Lower bounds from smaller clusters, for a trion on a neutral donor with hole mass 3 and electron mass 1 in a plane

Five point charges move in a continuous plane, with H = Σ pᵢ²/2mᵢ + Σᵢ<ⱼ qᵢqⱼ/rᵢⱼ and ħ = 1. Particles 1 to 5 have charges +1, +1, −1, −1, −1 and masses ∞, 3, 1, 1, 1. E is the bottom of the spectrum. No exclusion principle is imposed, as if identical particles were bosons or all had different internal states. Labels such as 13 name groups of particles. Bound E by splitting H.

Bounds are rounded outwards (lower ones down, upper ones up). Gaps, and percentages of them, come from the printed numbers.

If H is split into pieces, E is at least the sum of their ground energies. An attraction −g/r with kinetic energy νk²/2, where the momentum k is conjugate to the separation, has the ground energy −2g²/ν. An isolated pair has ν = 1/mᵢ + 1/mⱼ:
attracting pairs | g | ν | energy alone
13, 14, 15 | 1 | 1 | −2
23, 24, 25 | 1 | 4/3 | −1.5

Drop the repulsions (12, 34, 35, 45) and divide each particle's kinetic energy equally among its attractions. Rounded down, the pairs get ν₁₃ = ν₁₄ = ν₁₅ = 0.5; ν₂₃ = ν₂₄ = ν₂₅ = 11/18, so E ≥ −2[3 × 1/0.5 + 3 × 1/(11/18)] ≥ −21.819. Better, particle 2 gives 1/3 to 23, 1/3 to 24 and 1/3 to 25; 3 gives 0.56 to 13 and 0.44 to 23; 4 gives 0.56 to 14 and 0.44 to 24; 5 gives 0.56 to 15 and 0.44 to 25. Then ν₁₃ = ν₁₄ = ν₁₅ = 0.56; ν₂₃ = ν₂₄ = ν₂₅ = 0.5511, and E ≥ −2[3 × 1/0.56 + 3 × 1/0.5511] ≥ −21.602.

Any combination Σcₙpₙ with cⱼ − cᵢ = 1 (and c₁ = 0) is conjugate to the separation of i and j. A semidefinite program picks
k₁₃ = 0.169p₂ + p₃ + 0.058p₄ + 0.058p₅, ν₁₃ = 0.665
k₁₄ = 0.169p₂ + 0.058p₃ + p₄ + 0.058p₅, ν₁₄ = 0.665
k₁₅ = 0.169p₂ + 0.058p₃ + 0.058p₄ + p₅, ν₁₅ = 0.665
k₂₃ = −0.35p₂ + 0.65p₃ − 0.087p₄ − 0.087p₅, ν₂₃ = 0.751
k₂₄ = −0.35p₂ − 0.087p₃ + 0.65p₄ − 0.087p₅, ν₂₄ = 0.751
k₂₅ = −0.35p₂ − 0.087p₃ − 0.087p₄ + 0.65p₅, ν₂₅ = 0.751
To three decimals, Σνk² is 0.333p₂² + 0.998p₃² + 0.998p₄² + 0.998p₅² + 0.001p₂·p₃ + 0.001p₂·p₄ + 0.001p₂·p₅, and twice the kinetic energy is 0.333p₂² + p₃² + p₄² + p₅². Unrounded, the latter minus the former is positive semidefinite. So E ≥ −2[3 × 1/0.665 + 3 × 1/0.751] ≥ −17.012.

A triple can also keep part of a repulsion. Each takes a positive part of the kinetic form, which fixes its three ν (rounded here, with their shares of the isolated values; the rest of each is spent in triples that lack that pair). Its energy is at least inf (hφ)/φ for its Hamiltonian h and any φ > 0 (Barta). Here log φ is a polynomial of 255 terms in compactified distances, and Bernstein expansions verify the infimum. With optimized shares:
134 (and likewise 135, 145): potential −0.39/r₁₃ − 0.39/r₁₄ + 0.48/r₃₄, with ν₁₃ = 0.2912 (29%), ν₁₄ = 0.2912 (29%), ν₃₄ = 0.4611 (23%). Its pair 13 alone would have −1.045, and the triple is above −1.0590.
234 (and likewise 235, 245): potential −0.38/r₂₃ − 0.38/r₂₄ + 0.52/r₃₄, with ν₂₃ = 0.3270 (25%), ν₂₄ = 0.3270 (25%), ν₃₄ = 0.0553 (2.8%). Its pair 23 alone would have −0.8832, and the triple is above −0.8928.
123 (and likewise 124, 125): potential −0.22/r₁₃ − 0.24/r₂₃ + (1/3)/r₁₂, with ν₁₃ = 0.2215 (22%), ν₂₃ = 0.2590 (19%), ν₁₂ = 0.0028 (0.84%). Its pair 23 alone would have −0.4448, and the triple is above −0.4582.
So E ≥ −3 × 1.0590 − 3 × 0.8928 − 3 × 0.4582 ≥ −7.230.

From above, 300 correlated Gaussians give E ≤ −4.500, in ball arithmetic. Relative to that energy:
pieces | E ≥ | gap | seconds
pairs, equal shares | −21.819 | 385% | –
pairs, tuned shares | −21.602 | 380% | –
pairs, mixed momenta | −17.012 | 278% | 0.04
triples | −7.230 | 61% | 99
Thus −7.230 ≤ E ≤ −4.500, from the row for triples. Triples close 78% of the gap that pairs leave.

The rest is uncertified. The triples' own trial energies add up to −7.150, so up to about 2.9% of their gap comes from bounding them, and the rest from the splitting. With the repulsions dropped, the best triples would give about −15.9. In the Gaussian state the repulsion is 1.80 (12) and 4.08 (34, 35, 45), or 47% of the pairs' gap of 12.512. Each triple's mean in that state exceeds its bound. The last column is the loss, relative to |E|, of the best splitting without that triple and its copies.
triple | mean | excess, over all copies | loss without it
134 (×3) | −0.7723 | 0.8601 | 50%
234 (×3) | −0.4948 | 1.1940 | 48%
123 (×3) | −0.2332 | 0.6750 | 42%

The relaxations' optimal ⟨1/r⟩, beside the Gaussian state's:
pairs | coupling | pairs' optimum | triples' optimum | Gaussians
12 | +1 | dropped | 1.1 | 1.80
13, 14, 15 | −1 | 6.02 | 2.9 | 2.70
23, 24, 25 | −1 | 5.33 | 2.6 | 2.26
34, 35, 45 | +1 | dropped | 0.43 | 1.36